One qubit and two modes with transverse coupling

With Pauli matrices X, Y, Z and untruncated oscillators a and b, in units of a's quantum,
H = 0.5Z + a†a + b†b + 0.8X(a + a†) + 0.5X(b + b†).
Bound the ground energy E from below, by sums of squares and by constraints on the ground state's moments.

Bounds are rounded outwards (lower ones down, upper ones up). Gaps and percentages come from the printed numbers, unless stated otherwise.

H is real and commutes with Z(−1)^(a†a + b†b). A Ritz state with up to 10 quanta gives E ≤ −1.061438, which is S ≈ 0.561 below the uncoupled level at −0.500. Dropping the squares A†A with A = 0.8X + a and A†A with A = 0.5X + b leaves −0.89 + 0.5Z, so E ≥ −1.3900, a gap of 0.59 S.

Any other squares A†A may be dropped too, if what remains acts on the qubit alone. Letting A combine a, a†, b, b† and qubit operators of the same symmetry gives −1.1443, closing 75% of that gap. Further terms in A, the best pair first:
Za and Za†: −1.0921, 91% closed (in their place, the pair with Zb would reach about −1.1145).
Zb and Zb†: −1.0836, 93% closed.

Pruned and rounded, such a certificate is H = R + Σ Qᵢⱼvᵢ†vⱼ, with Q positive semidefinite and given by its lower triangle:
v = (X, iY, a, a†, b, b†, Za, Za†),
Q = [0.597; −0.274, 0.429; 0.317, −0.05, 0.454; 0.048, −0.051, −0.004, 0.02; 0.44, −0.062, −0.021, −0.001, 0.974; 0.06, −0.062, 0.001, 0.021, 0, 0.026; −0.064, 0.368, 0.024, −0.003, 0.028, −0.009, 0.492; −0.063, 0.067, 0.003, −0.024, 0.009, −0.028, 0.004, 0.034].
Expanding reproduces H's terms with oscillators, for example:
Xa: 0.317 + 0.048 + 0.368 + 0.067 = 0.8
Xb: 0.44 + 0.06 = 0.5
a†a: 0.454 + 0.02 + 0.492 + 0.034 = 1
b†b: 0.974 + 0.026 = 1
iYa: 0.064 − 0.063 + 0.05 − 0.051 = 0
iYb: 0.062 − 0.062 = 0
a²: −0.004 + 0.004 = 0
ab: 0.001 − 0.001 = 0
b†a: −0.021 + 0.021 = 0
Za²: 0.003 − 0.003 = 0
What remains is R = −1.106, so E ≥ −1.106. This short version closes 86% of the first gap.

Allowing every A that is linear in the oscillators is the same as minimizing ⟨H⟩ over moments of degree 2 with all ⟨A†A⟩ ≥ 0, and gives −1.0836. An eigenstate also has ⟨[H, O]⟩ = 0, which that optimum violates. Of the most violated cases, these four gain most, with shares from unrounded bounds:
[H, Xa] = −0.8 − Xa + iYa has the mean 0.060. Imposed alone, it closes 13% of what is left.
[H, Xb] = −0.5 − Xb + iYb has the mean 0.037. Imposed alone, it closes 4.2% of what is left.
[H, iYa] = −0.8Z + Xa − iYa − 1.6(Za² + Za†a) − Zab − Zb†a has the mean 0.060. Imposed alone, it closes 1.1% of what is left.
[H, iYb] = −0.5Z + Xb − iYb − 1.6(Zab + Za†b) − Zb² − Zb†b has the mean 0.037. Imposed alone, it closes under 1% of what is left.
A ground state has ⟨O†[H, O]⟩ ≥ 0 as well, since O cannot lower its energy. The cases that limit the fourth moments are
O = a²: ⟨1.6Xa†²a + 2a†²a²⟩ ≤ 0.
O = ab: ⟨0.5Xa†b†a + 0.8Xa†b†b + 2a†b†ab⟩ ≤ 0.
O = b²: ⟨Xb†²b + 2b†²b²⟩ ≤ 0.

In the table O runs over the products whose commutator fits the degree, and ⟨Oᵢ†[H, Oⱼ]⟩ is a positive matrix.
constraints | moments | lower bound | gap/S | time
degree 2: squares | 17 | −1.0836 | 0.040 | 7 ms
and [H, O] | 17 | −1.0737 | 0.022 | 8 ms
and O†[H, O] | 17 | −1.0737 | 0.022 | 10 ms
degree 4: squares alone | 75 | −1.0836 | 0.040 | 40 ms
and O†[H, O] for O = a², ab, b² | 75 | −1.0628 | 0.0024 | 20 ms
and [H, O] | 75 | −1.06218 | 0.0013 | 30 ms
and O†[H, O] | 75 | −1.061509 | 1.3e-4 | 60 ms
Squares of degree 4 alone gain nothing, as their quartic terms cannot cancel. The solver's residuals are bounded with the ground state's ‖aᵏψ‖ ≤ 0.8ᵏ and ‖bᵏψ‖ ≤ 0.5ᵏ, which follow from taking those powers for O. Maximizing ⟨H⟩ under the last row's constraints gives E ≤ −1.06130 with no trial state.

With ⟨H⟩ held below the Ritz bound, the sixth row encloses these moments of the equal mixture of ground states:
moment | first row's optimum (uncertified) | proved
⟨Z⟩ | −0.508 | [−0.509, −0.505]
⟨Xa⟩ | −0.656 | [−0.617, −0.614]
⟨Xb⟩ | −0.410 | [−0.386, −0.383]
⟨a²⟩ | 0.525 | [0.491, 0.494]
⟨a†a⟩ | 0.454 | [0.402, 0.405]
⟨b†b⟩ | 0.177 | [0.1571, 0.1581]